Ground-state bootstrap of a double well coupled to three harmonic modes

On the whole of ℝ⁴, with ħ = 1, H = 0.5p_x² + 0.5p_y² + 0.25p_z² + 0.5p_w² + V and
  V = 0.5(x² − 1)² + 0.5(y − x²/4)² + (z − x²/2)² + 0.5(w − x²/2)².
Bound the ground energy E₀ on both sides.

Bounds, including derived ones, are rounded outwards (lower ones down, upper ones up). Widths and growth factors come from the printed numbers, and keep two significant digits.

Expanded, V = 0.90625x⁴ − 0.25x²y − x²z − 0.5x²w − x² + 0.5y² + z² + 0.5w² + 0.5. The ground state is invariant under x → −x. The partial derivatives of V are
  V_x = 3.625x³ − 0.5xy − 2xz − xw − 2x
  V_y = −0.25x² + y
  V_z = −x² + 2z
  V_w = −0.5x² + w
Stationarity, ⟨[H, O]⟩ = 0, gives
  O = xp_x: ⟨p_x²⟩ = 3.625⟨x⁴⟩ − 0.5⟨x²y⟩ − 2⟨x²z⟩ − ⟨x²w⟩ − 2⟨x²⟩
  O = yp_y: ⟨p_y²⟩ = −0.25⟨x²y⟩ + ⟨y²⟩
  O = zp_z: ⟨p_z²⟩ = −2⟨x²z⟩ + 4⟨z²⟩
  O = wp_w: ⟨p_w²⟩ = −0.5⟨x²w⟩ + ⟨w²⟩
  O = p_y: −0.25⟨x²⟩ + ⟨y⟩ = 0
  O = p_z: −⟨x²⟩ + 2⟨z⟩ = 0
So E₀ = ⟨ε⟩, with ε = 2.71875x⁴ − 0.625x²y − 2.5x²z − 1.25x²w − 2x² + y² + 2z² + w² + 0.5.

Every state has ⟨O†O⟩ ≥ 0, and the ground state also has ⟨O†[H, O]⟩ ≥ 0, as O cannot lower its energy. For O = ∂_x + W, with a polynomial W, these are ⟨P⟩ ≥ 0 and ⟨N⟩ ≥ 0, where
  P = xV_x + W² − W_x, N = ½V_xx − 2WV_x + 0.5W_x² + 0.5W_y² + 0.25W_z² + 0.5W_w², and likewise in the other variables, with their own ⟨p²⟩ from above as the first term of P.

From below:
  O = ∂_x + 0.4x: P₁ = 3.625x⁴ − 0.5x²y − 2x²z − x²w − 1.84x² − 0.4
  O = ∂_y + 0.9y − 0.2x²: P₂ = 0.04x⁴ − 0.61x²y + 1.81y² − 0.9
  O = ∂_z + 1.9z − x²: P₃ = x⁴ − 5.8x²z + 7.61z² − 1.9
  O = ∂_w + 0.9w − 0.5x²: P₄ = 0.25x⁴ − 1.4x²w + 1.81w² − 0.9
  ε − 0.5P₁ − 0.5P₂ − 0.25P₃ − 0.5P₄ = 0.51125x⁴ − 0.07x²y − 0.05x²z − 0.05x²w − 1.08x² + 0.095y² + 0.0975z² + 0.095w² + 2.075
This equals 1.45 + vᵀGv, where the positive pivots of G's Gaussian elimination show that it is a sum of squares:
  v = (w, z, y, x², 1), G = [0.095, 0, 0, −0.025, 0; 0, 0.0975, 0, −0.025, 0; 0, 0, 0.095, −0.035, 0; −0.025, −0.025, −0.035, 0.51125, −0.54; 0, 0, 0, −0.54, 0.625], pivots ≈ 0.095, 0.098, 0.095, 0.49, 0.024
Hence E₀ ≥ 1.45.

From above:
  O = ∂_x + 3.46x: N₅ = −25.085x⁴ + 3.46x²y + 13.84x²z + 6.92x²w + 19.2775x² − 0.25y − z − 0.5w + 4.9858
  O = ∂_y + y: N₆ = 0.5x²y − 2y² + 1
  O = ∂_z + 2z + 0.001x²: N₇ = 0.002x⁴ + 3.996x²z + 0.000002x² − 8z² + 2
  O = ∂_w + w: N₈ = x²w − 2w² + 1
  −ε − 0.109N₅ − 0.502N₆ − 0.251N₇ − 0.502N₈ − 0.027V_y − 0.055V_z − 0.054V_w = 0.015013x⁴ − 0.00314x²y − 0.011556x²z − 0.00628x²w − 0.012498002x² + 0.004y² + 0.008z² + 0.004w² + 0.00025y − 0.001z + 0.0005w − 2.5494522
This equals −2.57 + vᵀGv:
  v = (w, z, y, x², 1), G = [0.004, 0, 0, −0.00314, 0.00025; 0, 0.008, 0, −0.005778, −0.0005; 0, 0, 0.004, −0.00157, 0.000125; −0.00314, −0.005778, −0.00157, 0.015013, −0.006249001; 0.00025, −0.0005, 0.000125, −0.006249001, 0.0205478], pivots ≈ 0.0040, 0.0080, 0.0040, 0.0078, 0.015
Hence E₀ ≤ 2.57.

Give weight 1 to x and weight 2 to y, z, w and each momentum. Both conditions, for all O up to a total weight, and stationarity, for products of two such O, form a semidefinite program in the moments. Its least and greatest ⟨H⟩ bound E₀, and its duals are checked exactly. The width between the bounds is relative to the zero-point energy, E₀ − min V ≈ 2.19.

constraints | free moments | lower | upper | width | seconds
⟨V⟩ with position moments only | 14 | 0 | none | — | 0.02
weight 2, without ⟨O†[H, O]⟩ ≥ 0 | 9 | 1.61 | none | — | 0.03
weight 2 (10 operators) | 9 | 1.61 | 2.55 | 0.43 | 0.05
weight 3 (18 operators) | 25 | 2.174 | 2.35 | 0.080 | 0.09
weight 4 (54 operators) | 67 | 2.18885 | 2.18988 | 4.7×10⁻⁴ | 1
weight 5 (90 operators) | 177 | 2.188946 | 2.18895703 | 5.0×10⁻⁶ | 11

Trial states give E₀ ≤ 2.225 (Hartree product) and E₀ ≤ 2.188960 (20 oscillator states a variable). The bootstrap's upper bound passes the first at weight 4.

With constraints left out at weight 4, each bound's distance from the opposite end of the best interval, [2.188946, 2.18895703], grows by the factor in brackets:

restriction | lower | upper
momenta appear in no product | 2.162 (×250) | 2.53 (×370)
no O above weight 2 mixes variables | 2.164 (×230) | 2.288 (×110)
⟨O†O⟩ only without momenta | 1.87 (×3000) | 2.254 (×70)
no O of weight 4 acts on y | 2.18880 (×1.5) | 2.1916 (×2.8)
no O of weight 4 acts on z | 2.18863 (×3.1) | 2.1950 (×6.5)

The same constraints bound other means. The further columns are uncertified.

mean of | certified at weight 4 | a loose optimum at weight 2, without ⟨O†[H, O]⟩ ≥ 0 | Hartree product state
y | [0.12716, 0.12748] | 0.28 | 0.12
z | [0.25432, 0.25496] | 0.55 | 0.24
w | [0.25432, 0.25496] | 0.55 | 0.24
x² | [0.5086, 0.5100] | 1.10 | 0.47
y² | [0.52026, 0.52035] | 0.58 | 0.51
z² | [0.33104, 0.33138] | 0.55 | 0.31
w² | [0.58104, 0.58138] | 0.80 | 0.56
x²y² | [0.27313, 0.27387] | not fixed | 0.24
zw | [0.08104, 0.08138] | 0.30 | 0.056

The covariance of x² and y² is in [0.0077, 0.0093], so they are correlated. O = x + 0.1xy + 0.39xz + 0.19xw − 0.13x³ has zero mean, ⟨O[H, O]⟩ ≤ 0.5423 and ⟨O²⟩ ≥ 0.6115, so E₁ − E₀ ≤ 0.887 (diagonalization gives 0.871). The harmonic approximation min V + ½Σω, with min V ≈ 0 and ω ≈ 0.72, 1, 1, 2.78, gives 2.75, which is provably too high.